Sturmian bounds for H₅⁴⁺ as an evenly spaced chain

Nuclei 1–5, each of charge 1, are fixed on the z axis at 0, 4, 8, 12 and 16. An electron in ℝ³, at distances r₁, …, r₅ from them, has H = −½Δ − 1/r₁ − … − 1/r₅ in atomic units. We enclose its ground energy E.

Bounds are rounded outwards (lower ones down, upper ones up), and the ratios Mv/v up for E's lower bound and down for its upper one. Gaps and percentages of −E come from the printed bounds.

The point group D∞h makes the sites within {1,5} and {2,4} equivalent. The table gives the distances Rᵢⱼ, the potential of the other charges Zⱼ, and ⟨H⟩ (rounded up) in each nucleus's own 1s orbital. Distances, overlaps and matrices are shown rounded, but used unrounded.
site | to 1 | to 2 | to 3 | to 4 | to 5 | Σ Zⱼ/Rᵢⱼ | 1s energy
1 | 0 | 4 | 8 | 12 | 16 | 0.521 | −1.02
2 | 4 | 0 | 4 | 8 | 12 | 0.708 | −1.20
3 | 8 | 4 | 0 | 4 | 8 | 0.750 | −1.24
Site 3 gives E ≤ −1.24, and merging all 5 units of charge gives E ≥ −12.5.

In the inner product of −½Δ + k²/2, k/rᵢ = Σₙ Pᵢₙ/n, where Pᵢₙ projects on the n² Sturmians of shell n about site i (hydrogen orbitals, all with exponent k). So H ≥ −k²/2 exactly when K = Σ ZᵢPᵢₙ/n is at most k (Birman–Schwinger). Past shell N, replacing 1/n by 1/(N+1) raises K and gives a lower bound on E, while replacing it by 0 gives an upper bound. As Σₙ Pᵢₙ = 1, either leaves a finite matrix.

For N = 1, K ≤ 2.5 + ½Σ ZᵢPᵢ₁, and that sum's nonzero eigenvalues are those of Mᵢⱼ = S(Rᵢⱼ)Zⱼ, with the overlap S(R) = (1+kR)e^(−kR). For a positive v, the top one lies between the least and greatest (Mv)ᵢ/vᵢ (Collatz–Wielandt). At k = 3.05, S(4) = 6.6×10⁻⁵ and the rest are under 0.0005. With v = 1 the greatest ratio is 1.001. So K ≤ 2.5 + 1.001/2 ≤ 3.05, and E ≥ −4.65125.
For the upper bound, K ≥ Σ ZᵢPᵢ₁. At k = 1.1, S(4) = 0.066, S(8) = 0.0015 and the rest are under 0.0005. Here are M, with its columns summed over equivalent sites, and a v:
M | 1,5 | 2,4 | 3 | v | Mv/v
1 | 1.000 | 0.066 | 0.001 | 1 | 1.135
2 | 0.066 | 1.001 | 0.066 | 2 | 1.100
3 | 0.003 | 0.133 | 1 | 2 | 1.134
So K reaches 1.100 ≥ 1.1, and E ≤ −0.605.

More shells, with k tuned, give these bounds in interval arithmetic. Only functions invariant under D∞h are needed, as the ground state is positive.
N | functions | tail 5/(N+1) | lower | upper | gap/(−E) | time
1 | 3 | 5/2 | −4.51 | −0.61 | 306% | 20 ms
2 | 8 | 5/3 | −2.73 | −0.69 | 160% | 10 ms
3 | 16 | 5/4 | −2.02 | −0.83 | 93% | 10 ms
4 | 26 | 1 | −1.67 | −0.94 | 57% | 20 ms
6 | 54 | 5/7 | −1.42 | −1.09 | 26% | 20 ms
8 | 92 | 5/9 | −1.34 | −1.18 | 13% | 20 ms
12 | 198 | 5/13 | −1.295 | −1.256 | 3.1% | 50 ms
16 | 344 | 5/17 | −1.287 | −1.270 | 1.3% | 0.1 s
20 | 530 | 5/21 | −1.2837 | −1.2749 | 0.69% | 0.3 s
From N = 12 to 20 the gap falls like N^−2.9. The upper bound passes site 3's −1.24 by N = 12. An uncertified Ritz calculation in 215 Gaussians gives −1.2804.

A cut only misprices the weight beyond it. Here, uncertified, are the N = 20 trial state's weights ⟨Pᵢₙ⟩ in percent, the Gaussians' ⟨1/rᵢ⟩ = −∂E/∂Zᵢ, and the same derivative of the N = 2 lower bound.
site | n=1 | 2 | 3 | 4 | 5 | 6 | 7 | 8 | 9 | 10 | n>10 | ⟨1/rᵢ⟩ | at N=2
1 | 0.2 | 0.4 | 1.7 | 4.8 | 8.0 | 9.2 | 11.0 | 14.7 | 14.5 | 9.1 | 26.4 | 0.138 | 0.902
2 | 12.7 | 6.9 | 10.5 | 19.1 | 19.9 | 10.6 | 5.0 | 3.3 | 3.2 | 1.9 | 6.9 | 0.350 | 1.16
3 | 54.5 | 16.7 | 7.8 | 7.9 | 6.8 | 1.9 | 1.9 | 0.1 | 0.7 | 0.3 | 1.4 | 0.745 | 1.30
So ⟨−½Δ⟩ ≈ −1.280 + 2×0.138 + 2×0.350 + 0.745 ≈ 0.44. Cutting only some sites from 20 shells to 2 drops the lower bound from −1.284 to −1.917 for {1,5} (50% of −E), −1.664 for {2,4} (30%) and −1.391 for {3} (8.4%).

Changing the charge of {1,5}, at N = 20:
charge | E
0.25 | [−1.0821, −1.0779]
0.5 | [−1.1482, −1.1425]
0.75 | [−1.2152, −1.2080]
1 | [−1.2837, −1.2749]
1.25 | [−1.371, −1.348]
1.5 | [−1.73, −1.61]
E is concave in it, with slope −2⟨1/r₁⟩. So the chords from 1 to 0.25 and 1.25 prove 0.12 ≤ ⟨1/r₁⟩ ≤ 0.193.